Ground state of a quantum graph with one independent loop and eight Dirichlet ends

The wires are AB, AC, CD, CE, CF, FG, FH, FI, GJ, HJ, HK, IL, AO, BO, BO, GO, IO, JO, KO, KO of length 1. On each, the Hamiltonian is −d²/dx². At an end marked O, ψ = 0. At the vertices A to L, ψ is continuous and its outgoing slopes add up to zero. Bound the lowest level λ₁.

Bounds are rounded outwards (lower ones down, upper ones up), and the tabulated energies are rounded up. Gaps come from the printed bounds.

The total length is 20, and cutting CD, CE or IL would isolate a part from O, so rearrangement onto an interval with one free end gives λ₁ ≥ π²/1600 ≥ 0.00616.

The torsion function w solves −w″ = 1. Its vertex values, named after the vertices, obey Σ(own − neighbour's)/ℓ = Σℓ/2, summed over a vertex's wires, of lengths ℓ:

6A − 2B − 2C = 3
−2A + 6B = 3
−A + 4C − D − E − F = 2
−2C + 2D = 1
−2C + 2E = 1
−C + 4F − G − H − I = 2
−2F + 6G − 2J = 3
−2F + 6H − 2J − 2K = 3
−2F + 6I − 2L = 3
−2G − 2H + 6J = 3
−2H + 6K = 3
−2I + 2L = 1

So (A, B, C, D, E, F, G, H, I, J, K, L) = (1548, 827, 2884, 3195, 3195, 2354, 1587, 1902, 1799, 1474, 945, 2110)/622.

wire | ℓ | w, with x from the first end | maximum | ∫w | ∫w²
AB | 1 | 774/311 − 205x/311 − x²/2 | 2.489 at A | 1.992 | 4.0834
AC | 1 | 774/311 + 1647x/622 − x²/2 | 4.637 at C | 3.646 | 13.6794
CD | 1 | 1442/311 + x − x²/2 | 5.137 at D | 4.970 | 24.7230
CE | 1 | 1442/311 + x − x²/2 | 5.137 at E | 4.970 | 24.7230
CF | 1 | 1442/311 − 219x/622 − x²/2 | 4.637 at C | 4.294 | 18.4999
FG | 1 | 1177/311 − 228x/311 − x²/2 | 3.785 at F | 3.251 | 10.6993
FH | 1 | 1177/311 − 141x/622 − x²/2 | 3.785 at F | 3.505 | 12.3273
FI | 1 | 1177/311 − 122x/311 − x²/2 | 3.785 at F | 3.422 | 11.7762
GJ | 1 | 1587/622 + 99x/311 − x²/2 | 2.602 at x = 99/311 | 2.544 | 6.4758
HJ | 1 | 951/311 − 117x/622 − x²/2 | 3.058 at H | 2.797 | 7.8649
HK | 1 | 951/311 − 323x/311 − x²/2 | 3.058 at H | 2.372 | 5.8247
IL | 1 | 1799/622 + x − x²/2 | 3.392 at L | 3.226 | 10.4268
AO | 1 | 774/311 − 1237x/622 − x²/2 | 2.489 at A | 1.328 | 2.2803
BO | 1 | 827/622 − 258x/311 − x²/2 | 1.330 at B | 0.748 | 0.7084
BO | 1 | 827/622 − 258x/311 − x²/2 | 1.330 at B | 0.748 | 0.7084
GO | 1 | 1587/622 − 638x/311 − x²/2 | 2.551 at G | 1.359 | 2.3909
IO | 1 | 1799/622 − 744x/311 − x²/2 | 2.892 at I | 1.529 | 3.0378
JO | 1 | 737/311 − 1163x/622 − x²/2 | 2.370 at J | 1.268 | 2.0778
KO | 1 | 945/622 − 317x/311 − x²/2 | 1.519 at K | 0.843 | 0.9044
KO | 1 | 945/622 − 317x/311 − x²/2 | 1.519 at K | 0.843 | 0.9044

For a positive function, the least value of −w″/w is a lower bound (Barta), so λ₁ ≥ 1/max w ≥ 0.1946. As a trial state, w gives λ₁ ≤ ∫w/∫w² ≈ 49.655/164.12, at most 0.3026.

Grounding one more vertex (ψ = 0 there) gives a lowest level of at most λ₂. The new torsion function peaks at 3.592 for A, 4.790 for B, 2.491 for C, 2.946 for D, 2.946 for E, 73/26 for F, 4.406 for G, 4.293 for H, 4.412 for I, 4.662 for J, 4.939 for K and 4.809 for L. With C grounded it has A = 3/4, B = 3/4, D = 1/2, E = 1/2, F = 561/283, G = 999/566, H = 615/283, I = 1127/566, J = 513/283, K = 693/566, L = 705/283 and peaks at L, so Barta gives λ₂ ≥ 0.401.

With more digits, the energy of w is 49.6554/164.116 ≈ 0.30256, and its variance is 20/164.116 − 0.30256² ≈ 0.03032. Temple's bound is 0.30256 − 0.03032/(0.401 − 0.30256), which leaves nothing. Each further step solves −v″ = w and replaces w by v. The table gives its energy and variance, and Temple's bound both with λ₂ ≥ 0.401 and with λ₂ ≥ 0.656, which an exact count of levels proves.

step | upper | variance | lower, with 0.401 | with 0.656 | smaller gap/upper | time so far
1 | 0.30257 | 0.03032 | no bound | 0.2167 | 28% | <1 ms
2 | 0.2857 | 0.001004 | 0.2769 | 0.2829 | 0.98% | 3 ms
3 | 0.284033 | 0.000126 | 0.28295 | 0.28369 | 0.12% | 5 ms
4 | 0.2837777 | 2.13×10⁻⁵ | 0.283595 | 0.283720 | 0.020% | 8 ms